Choosing moments to bound the energy of a C₁₄H₁₄ hydrocarbon with one hexagon in the Pariser–Parr–Pople model

The molecule is C₁₄H₁₄, with the SMILES C=CC=C1C(=C)C(C=C)=CC(=C)C1=C. Its 14 carbons, numbered in that order, have one π orbital each, and the 14 bonds are 1–2–3–4–5–6, 7–8–9, 10–11–12, 13–14, 4–13, 5–7, 7–10 and 11–13. The Hamiltonian is H = −Σ tᵢⱼhᵢⱼ + U Σ nᵢ↑nᵢ↓ + Σ Vᵢⱼ(nᵢ − 1)(nⱼ − 1), where hᵢⱼ = Σσ (c†ᵢσ cⱼσ + h.c.) hops along a bond. The hopping tᵢⱼ is 2.2 eV on 2–3, 4–5, 4–13, 5–7, 7–8, 10–11 and 11–13, and 2.6 eV on the other bonds, with U = 11.26 eV. The geometry is idealized as flat, with bonds of 1.4 Å, regular rings, radial bonds from the rings and 120° angles in the chains; 1–2–3–4, 2–3–4–5 and 5–7–8–9 are trans. The last sum has each pair of atoms once. At r Å apart, Vᵢⱼ is Ohno's form U/√(1 + (Ur/14.4)²) rounded to 0.01 eV, which at the shortest distances gives 7.59 eV at 1.40 Å, 5.25 eV at 2.425 Å and 4.68 eV at 2.80 Å.

E₀ is the lowest energy of this finite lattice model with 14 π electrons. Which of 10 families of constraints raise a lower bound on it most cheaply?

Bounds are rounded outwards (lower ones down, upper ones up), and in the table of candidates, shares between 1.5% and 2% are rounded down. Unless stated otherwise, gaps and percentages come from the printed numbers.

The Hückel levels are ±5.600, ±4.143, ±3.928, ±3.016, ±2.386, ±1.159 and ±1.057 eV, so 14 free electrons close a shell below a gap of 2.114 eV, at a total of −42.58 eV. With the interaction, the best determinant found, which breaks spin symmetry with |n↑ − n↓| up to 0.28, gives E₀ ≤ −28.40134 eV, and a matrix-product state of bond dimension 200 gives E₀ ≤ −30.64392 eV. Their difference, 2.24258 eV, serves as the correlation energy.

A ground state makes the matrix ⟨A†B⟩ positive semidefinite for A, B in any list of operators, and has ⟨A†(Σnᵢ − 14)⟩ = 0, so the least ⟨H⟩ under these conditions is a lower bound. The first list has 1, cᵢσ, nᵢ, nᵢ↑nᵢ↓, cᵢ↑cᵢ↓, the spins Sᵢ and their adjoints. Averaging over spin rotations and particle–hole conjugation leaves 427 unknown moments, and the bound is −42.57679 eV, which up to rounding is no better than dropping the interaction. No state has the optimal moments found. They make atom 2 empty, single and double with probabilities p₀ = 0.000, p₁ = 1.000 and p₂ = 0.000, for which Cauchy–Schwarz limits √(⟨h₁₂⟩² + ⟨h₂₃⟩²) to √(8p₁)(√p₀ + √p₂) = 0.00, yet they have √(1.795² + 0.865²) = 1.99.

At atom 4 the equations of motion are
  [c₄↑, H] = −2.6c₃↑ − 2.2c₅↑ − 2.2c₁₃↑ + 11.26n₄↓c₄↑ + φc₄↑,
  [n₄↓c₄↑, H] = 11.26n₄↓c₄↑ + φn₄↓c₄↑ − 2.6(n₄↓c₃↑ − S⁻₄c₃↓ + c†₃↓c₄↑c₄↓) − 2.2(n₄↓c₅↑ − S⁻₄c₅↓ + c†₅↓c₄↑c₄↓) − 2.2(n₄↓c₁₃↑ − S⁻₄c₁₃↓ + c†₁₃↓c₄↑c₄↓),
where φ = 7.59(n₃ − 1) + 7.59(n₅ − 1) + 7.59(n₁₃ − 1) + 5.25(n₂ − 1) + … is the potential of the other atoms.
They suggest some of these 10 candidates, each taken together with adjoints, spin-rotated images and i ↔ j:
- Hubbard operators: nᵢ↓cᵢ↑ on the 14 atoms
- bond hops: c†ᵢσ cⱼσ′ on the 14 bonds
- spin-dressed electrons: Sᶻᵢcⱼ↑ + S⁻ᵢcⱼ↓ on the 14 bonds
- charge-dressed electrons: nᵢcⱼ↑ on the 14 bonds
- pair-dressed holes: c†ⱼ↓cᵢ↑cᵢ↓ on the 14 bonds
- spin-3/2 operators: S⁺ᵢcⱼ↓ on the 14 bonds
- electron triples: cᵢ↑cᵢ↓cⱼ↑ on the 14 bonds
- distant charge dressings: nᵢcₖ↑ on the 19 pairs i, k two bonds apart
- two-site density matrices: ρ ⪰ 0 on the 14 bonds
- three-site density matrices: ρ ⪰ 0 on the 19 connected triples

Each round tries every candidate left. The table gives the share of the remaining gap that it closes, and in brackets the moments that it adds. Of those that close at least 2% and a third of the round's largest share, the best per added moment is kept. A row ends when its family is kept. We stop after six rounds. Figures for sets whose bounds aren't printed use unrounded values.

candidate | round 1 | round 2 | round 3 | round 4 | round 5 | round 6
Hubbard operators | 58% (133) | 43% (119)
bond hops | 85% (513) | 79% (513) | 67% (513)
spin-dressed electrons | 0% (345) | 33% (331) | 18% (499) | 28% (480)
charge-dressed electrons | 50% (345) | 29% (331) | 46% (499) | 23% (480) | 38% (768) | 30% (692)
pair-dressed holes | 39% (312) | 17% (312) | 3% (480) | 8% (442) | 27% (768) | 14% (692)
spin-3/2 operators | 0% (215) | 1% (201) | 0% (201) | 0% (182) | 1% (144) | <0.1% (144)
electron triples | 0% (215) | 0.4% (201) | 0% (201) | 5% (182) | 2% (182) | 1.6% (144)
distant charge dressings | 0% (544) | 8% (544) | 29% (772) | 10% (772) | 10% (1216) | 10% (1140)
two-site density matrices | 31% (14)
three-site density matrices | 59% (698) | 40% (684) | 29% (646) | 14% (551) | 27% (475)

round | added | moments | largest block | seconds for the kept set | E₀ ≥ | gap/correlation energy
1 | two-site density matrices | 441 | 15 | 0.5 | −38.84431 | 366%
2 | Hubbard operators | 560 | 28 | 0.5 | −35.33733 | 209%
3 | bond hops | 1073 | 29 | 1.2 | −32.17927 | 68%
4 | spin-dressed electrons | 1553 | 56 | 2.7 | −31.75494 | 50%
5 | three-site density matrices | 2028 | 56 | 7.2 | −31.44970 | 36%
6 | charge-dressed electrons | 2720 | 84 | 14 | −31.21193 | 25%

The spin-dressed electrons work together with the two-site density matrices: they raise the bound by under 0.001 eV in round 1, but by 2.668 eV in round 2. Once the bond hops are in, the gain from charge-dressed electrons falls from 2.148 eV to 0.353 eV. Leaving one family out of the final set multiplies its gap by 1.00 (two-site density matrices), 1.30 (Hubbard operators), 3.2 (bond hops), 1.77 (spin-dressed electrons), 1.22 (three-site density matrices) and 1.42 (charge-dressed electrons).

Here are some uncertified moments of the optima found, beside the trial state's. Spin correlations are left out where the energy needn't fix them yet.

moment | round 1 | round 2 | round 6 | trial state
⟨n₁↑n₁↓⟩ | 0.097 | 0.154 | 0.158 | 0.163
⟨n₂↑n₂↓⟩ | 0.097 | 0.188 | 0.183 | 0.184
⟨n₃↑n₃↓⟩ | 0.063 | 0.185 | 0.177 | 0.182
⟨n₄↑n₄↓⟩ | 0.063 | 0.206 | 0.196 | 0.194
⟨n₅↑n₅↓⟩ | 0.088 | 0.203 | 0.197 | 0.195
⟨h₁₂⟩ | 1.584 | 1.685 | 1.709 | 1.756
⟨h₂₃⟩ | 1.180 | 0.913 | 0.768 | 0.694
⟨h₃₄⟩ | 1.322 | 1.469 | 1.516 | 1.581
⟨h₄₅⟩ | 0.907 | 0.763 | 0.711 | 0.626
⟨h₄,₁₃⟩ | 0.896 | 0.788 | 0.708 | 0.625
⟨S₁·S₂⟩ | – | – | −0.423 | −0.438
⟨S₂·S₃⟩ | – | – | −0.105 | −0.078
⟨S₃·S₄⟩ | – | – | −0.337 | −0.353
⟨S₄·S₅⟩ | – | – | −0.076 | −0.060

The mean occupations per one-electron orbital, each rounded on its own, are:

level | round 1 | round 2 | round 6 | trial state
−5.600 | 1.996 | 1.996 | 1.979 | 1.974
−4.143 | 1.992 | 1.990 | 1.968 | 1.962
−3.928 | 1.982 | 1.990 | 1.963 | 1.952
−3.016 | 1.976 | 1.977 | 1.945 | 1.938
−2.386 | 1.992 | 1.965 | 1.936 | 1.933
−1.159 | 1.972 | 1.839 | 1.847 | 1.876
−1.057 | 1.970 | 1.849 | 1.825 | 1.860
1.057 | 0.030 | 0.151 | 0.175 | 0.140
1.159 | 0.028 | 0.161 | 0.153 | 0.124
2.386 | 0.008 | 0.035 | 0.064 | 0.066
3.016 | 0.025 | 0.023 | 0.055 | 0.062
3.928 | 0.018 | 0.010 | 0.037 | 0.048
4.143 | 0.008 | 0.010 | 0.032 | 0.038
5.600 | 0.004 | 0.004 | 0.021 | 0.026

With the multipliers checked in interval arithmetic, the families kept give −31.21193 ≤ E₀ ≤ −30.64392 eV.